Band minimum with Rashba spin–orbit coupling, in a hexagonal lattice with plane group p6mm

A spin-½ particle in the infinite plane has H = p² + 0.3 p₁σy − 0.3 p₂σx + V, where p₁ and p₂ are the components of −i∇ along ∇x and across it (on the side of ∇y), and

V = −0.3 C₁ − 0.3 C₂ − 0.1 C₃
C₁ = cos x + cos y + cos(x − y)
C₂ = cos(2x − y) + cos(x − 2y) + cos(x + y)
C₃ = cos 3x + cos 3y + cos(3x − 3y)

The coordinates are the phases bᵢ·r of the cell's reciprocal basis, so ∇² = ∂x² + ∂x∂y + ∂y², with energies in units of ħ²b₁²/2m. Reciprocal vectors G = (h, j) have integer entries, and |G|² = h² + hj + j². Bound its least energy E₁ over all Bloch vectors.

Bounds are rounded outwards (lower ones down, upper ones up), and squared distances are rounded up. Percentages come from the printed numbers.

Term by term, V ≥ v = −(0.3×3 + 0.3×3 + 0.1×3) = −2.1. First bound E₀, the least energy of p² + V, whose eigenfunction is positive and so fully symmetric.

function | t = p² | mean square
f₁ = 1 | 0 | 1
f₂ = cos x + cos y + cos(x − y) | 1 | 3/2
f₃ = cos(2x − y) + cos(x − 2y) + cos(x + y) | 3 | 3/2
f₄ = cos 2x + cos 2y + cos(2x − 2y) | 4 | 3/2
f₅ = cos(3x − 2y) + cos(3x − y) + cos(2x − 3y) + cos(2x + y) + cos(x − 3y) + cos(x + 2y) | 7 | 3
f₆ = cos 3x + cos 3y + cos(3x − 3y) | 9 | 3/2
f₇ = cos(4x − 3y) + cos(4x − y) + cos(3x − 4y) + cos(3x + y) + cos(x − 4y) + cos(x + 3y) | 13 | 3
f₈ = cos 4x + cos 4y + cos(4x − 4y) | 16 | 3/2

C₁f₁ = f₂
C₂f₁ = f₃
C₃f₁ = f₆
Vf₁ = −0.3 f₂ − 0.3 f₃ − 0.1 f₆
C₁f₂ = (3/2) f₁ + f₂ + f₃ + (1/2) f₄
C₂f₂ = f₂ + f₄ + (1/2) f₅
C₃f₂ = (1/2) f₄ + (1/2) f₅ + (1/2) f₇ + (1/2) f₈
Vf₂ = −0.45 f₁ − 0.6 f₂ − 0.3 f₃ − 0.5 f₄ − 0.2 f₅ − 0.05 f₇ − 0.05 f₈

Orthogonal to f₁ and f₂, p² + V ≥ t + v ≥ 3 − 2.1 = 0.9. So E = −0.425 is a lower bound if the Schur complement of p² + V − E on f₁ and f₂ is nonnegative. Each other function lowers that by at most the product of its couplings over t + v − E, which leaves [[a, b], [b, c]], with
a = 0.425 − 0.135/1.325 − 0.015/7.325 ≥ 0.321
c = 1.2375 − 0.135/1.325 − 0.375/2.325 − 0.12/5.325 − 0.0075/11.325 − 0.00375/14.325 ≥ 0.9508
|b| = |−0.45 − 0.135/1.325| ≤ 0.5519
As a > 0 and ac ≥ b², E₀ ≥ −0.425. From above, f₁ + u f₂ has energy (−0.9 u + 0.6 u²)/(1 + 1.5 u²), and u = 0.49 gives E₀ ≤ −0.218. More functions give −0.32858 ≤ E₀ ≤ −0.32857.

Without V the least energy is min [p² − 0.3 |p|] = −0.0225, so E₁ ≥ −2.1225. Multiplying the minimizing spinor plane wave by that eigenfunction gives E₁ ≤ E₀ − 0.0225 ≤ −0.3510. Completing squares, H = (p₁ + 0.15σy)² + (p₂ − 0.15σx)² − 0.045 + V. A gauge field, even a matrix one, can't bring the kinetic energy below that of the spinor's modulus, so this diamagnetic inequality gives E₁ ≥ E₀ − 0.045 ≥ −0.3736. Or give a share s of p² to the spin terms and the rest to V, and add the two parts' least energies. These rows include the best of s = 0.1, 0.2, …, 0.9:

s | spin part ≥ | lattice part ≥ | E₁ ≥
0.2 | −0.1125 | −0.4322 | −0.5447
0.4 | −0.0563 | −0.5808 | −0.6371

V's symmetries, with the spin turned to match, and time reversal leave 1/12 of the zone, a triangle with corners Γ = (0, 0), M = (1/2, 0) and K = (1/3, 1/3). Keep 218 spinor waves, and use H ≥ p² − 0.3 |p| − 2.1 on the rest, with |p| ≥ |G| − max |k|, in a Schur complement at energy 0.4, to get a lower matrix. Cut the domain into cells, and let μ be the lower matrix's least eigenvalue at k, which is at most the lowest band there. For any point c, μ − |k − c|² is concave in k, so its least value at the corners bounds the whole cell. With rounded entries, eight triangles give E₁ ≥ −0.3706:

corners | μ there | c | squared distance to c | least difference
Γ, (1/8, 0), (1/12, 1/12) | −0.3575, −0.3649, −0.3652 | (0.07, 0.04) | 0.0093, 0.0025, 0.0027 | −0.3679
(1/12, 1/12), (1/6, 1/24), (1/6, 1/6) | −0.3652, −0.3647, −0.3593 | (0.12, 0.11) | 0.0031, 0.0037, 0.0081 | −0.3684
(1/8, 0), (1/4, 0), (1/12, 1/12) | −0.3649, −0.3620, −0.3652 | (0.15, 0.04) | 0.0033, 0.0076, 0.0035 | −0.3696
(1/6, 1/24), (1/4, 0), (1/6, 1/6) | −0.3647, −0.3620, −0.3593 | (0.19, 0.07) | 0.0021, 0.0043, 0.0077 | −0.3670
(1/6, 1/6), (1/3, 1/12), K | −0.3593, −0.3496, −0.3320 | (0.22, 0.22) | 0.0086, 0.0161, 0.0386 | −0.3706
(1/4, 0), (1/3, 1/12), (1/6, 1/6) | −0.3620, −0.3496, −0.3593 | (0.21, 0.07) | 0.0037, 0.0171, 0.0071 | −0.3667
(1/4, 0), M, (1/3, 1/12) | −0.3620, −0.3353, −0.3496 | (0.32, 0) | 0.0049, 0.0324, 0.0083 | −0.3677
(1/3, 1/12), M, K | −0.3496, −0.3353, −0.3320 | (0.36, 0.16) | 0.0087, 0.0228, 0.0262 | −0.3583

Ritz's value at about (0.089, 0.089), found by the bisection below, gives E₁ ≤ −0.365133. The slack is the distance to the best upper bound, as a share of E₀ − E₁ ≈ 0.0366. Now bisect the worst cell repeatedly, each half keeping its parent's bound if that is better. Here the corner values and distances aren't rounded.

method | E₁ ≥ | slack | time
diamagnetic | −0.3736 | 23% | –
sharing, s = 0.2 | −0.5447 | 491% | –
one triangle | −0.4286 | 173% | 42 ms
eight triangles | −0.3689 | 10% | 0.5 s
30 triangles | −0.36576 | 1.7% | 1.8 s
120 triangles | −0.365170 | 0.10% | 6.8 s
500 triangles | −0.365134 | 0.0027% | 29 s

So −0.365134 ≤ E₁ ≤ −0.365133. At Γ the band is at least −0.3575, so the minimum isn't there. The spin terms gain between 1.62 and 1.63 times what they do without V. At other couplings:

spin–orbit terms times | E₀ − E₁ | without V | a near-best k
0.5 | [0.0091, 0.0092] | 0.0056 | (0.05, 0.03)
1 | [0.0365, 0.0366] | 0.0225 | (0.09, 0.09)
1.5 | [0.0825, 0.0826] | 0.0506 | (0.14, 0.13)